The one-dimensional soft-Coulomb model of [H–He–H–H]⁺

Four electrons on a continuous line repel by w(r) = 1/√(r² + 1), in atomic units. Fixed nuclei of charges 1, 2, 1 and 1 at x = −3.5, −1.5, 0.5 and 3.5 attract each with v(x) = −1/√((x + 3.5)² + 1) − 2/√((x + 1.5)² + 1) − 1/√((x − 0.5)² + 1) − 1/√((x − 3.5)² + 1). E is the lowest singlet, and E′ the lowest triplet. Nuclear repulsion is not included.

Bounds, including those on v, orbital energies and Onsager's cost, are rounded outwards (lower ones down, upper ones up). Gaps and the percentage recovered come from the printed numbers.

Cutting the line at ±12 with Neumann conditions can only lower E, and v ≥ −0.451 outside. With one, two, three or four electrons out there, their repulsion dropped and the rest bounded as below, the energy is at least −5.882 − 0.451 = −6.333, −4.642 − 2 × 0.451 = −5.544, −2.663 − 3 × 0.451 = −4.016 or −4 × 0.451 = −1.804. So a lower bound for |x| < 12 holds on the whole line, up to −6.333.

At the nuclei, v(−3.5) = −1 − 2/√5 − 1/√17 − 1/√50 = −2.278, v(−1.5) = −1/√5 − 2 − 1/√5 − 1/√26 = −3.091, v(0.5) = −1/√17 − 2/√5 − 1 − 1/√10 = −2.453 and v(3.5) = −1/√50 − 2/√26 − 1/√10 − 1 = −1.850. Inside the cuts, orbitals 1 to 4 have energies of at least −2.663, −2.103, −1.741, −1.486. Dropping w gives E ≥ −2 × 2.663 − 2 × 2.103 = −9.532.

Onsager: w is positive definite, so the four electrons with countercharges 0.8, 1.2, 1 and 0.7 at −3.5, −1.5, 0.5 and 3.5 have energy ≥ 0, self-terms included. In place of their repulsion, v becomes −0.2/√((x + 3.5)² + 1) − 0.8/√((x + 1.5)² + 1) − 0.3/√((x − 3.5)² + 1), at a cost of ½(4 + 0.8² + 1.2² + 1² + 0.7²)w(0) + 2.16w(2) + 0.7w(3) + 0.8w(4) + 0.84w(5) + 0.56w(7) ≤ 5.411. The new levels inside the cuts give E ≥ −2 × 0.680 − 2 × 0.387 − 5.411 = −7.545, recovering 70% of w's effect (about 2.82).

A preliminary trial state gives E ≤ −6.71. Bazley's inequality w ≥ P[P(w + c)⁻¹P]⁻¹P − c holds for any projection P and shift c > 0. If P keeps the orbital products with energy under the cutoff −6.71 + 6c, all others stay at or above −6.71, and a finite matrix gives the bound. Projected singly, the pairs in the orbitals (1,1,2,2), even or odd under exchange, would trade means for harmonic means:
pair | number | ⟨w⟩ | 1/⟨1/(w + 0.1)⟩ − 0.1
(1,1) even | 1 | 0.727 | 0.661
(1,2) odd | 3 | 0.553 − 0.106 ≈ 0.447 | 0.404
(1,2) even | 1 | 0.553 + 0.106 ≈ 0.659 | 0.578
(2,2) even | 1 | 0.543 | 0.427
First order is about −9.532 + 0.727 + 3 × 0.447 + 0.659 + 0.543 ≈ −6.262. The cutoff −6.11 keeps 224 singlets and gives −6.722. The best trial state's main configurations in the first eight orbitals have these uncertified weights.
orbitals | energy | in that matrix's lowest state | in the best trial state
(1,1,2,4) | −2 × 2.663 − 2.103 − 1.486 = −8.915 | 0.3898 | 0.3888
(1,1,2,2) | −2 × 2.663 − 2 × 2.103 = −9.532 | 0.2885 | 0.2855
(1,1,2,3) | −2 × 2.663 − 2.103 − 1.741 = −9.170 | 0.1632 | 0.1628
(1,2,2,3) | −2.663 − 2 × 2.103 − 1.741 = −8.610 | 0.0332 | 0.0339
(1,1,3,3) | −2 × 2.663 − 2 × 1.741 = −8.808 | 0.0276 | 0.0270
(1,1,4,4) | −2 × 2.663 − 2 × 1.486 = −8.298 | 0.0163 | 0.0166
(1,2,3,3) | −2.663 − 2.103 − 2 × 1.741 = −8.248 | 0.0144 | 0.0152
all others | – | 0.0670 | 0.0702

Rayleigh–Ritz with walls at ±12 gives upper bounds, and gaps are relative to w's effect, 2.82.
c | cutoff | Neumann states | lower | upper | gap | time
0.1 | −6.11 | 224 | −6.7213 | −6.7121 | 0.33% | 0.12 s
0.3 | −4.91 | 735 | −6.7162 | −6.7132 | 0.11% | 0.36 s
At the fixed cutoff −6.11, c = 0.005 gives −6.7234, c = 0.05 gives −6.7223, c = 0.1 gives −6.7213 and c = 0.11 gives only the omitted states' −6.11 − 6 × 0.11 = −6.77. Altogether −6.7162 ≤ E ≤ −6.7132.

The same method encloses the other state.
state | bound without w (inside the cuts) | main orbitals and weight | lower | upper | minus E
lowest triplet | −9.170 | (1,1,2,3), 47% | −6.6645 | −6.6614 | [0.0487, 0.0548]

Moving the four nuclei gives:
spacings | nuclear repulsion | that plus E | E′ − E (≥ 0 by Lieb–Mattis)
1, 1, 2 | 4w(1) + 2w(2) + 2w(3) + w(4) = 4.5978 | [−3.4464, −3.4418] | [0.2011, 0.2107]
1.5, 1.5, 2.5 | 3.5704 | [−3.7536, −3.7500] | [0.1030, 0.1134]
2, 2, 3 | 2.88127 | [−3.8350, −3.8319] | [0.0487, 0.0548]
2.5, 2.5, 3.5 | 2.4020 | [−3.8215, −3.8173] | [0.0174, 0.0276]
3.5, 3.5, 4.5 | 1.7919 | [−3.7271, −3.7220] | [0, 0.0096]
So along this path the total has a local minimum between (1.5, 1.5, 2.5) and (2.5, 2.5, 3.5).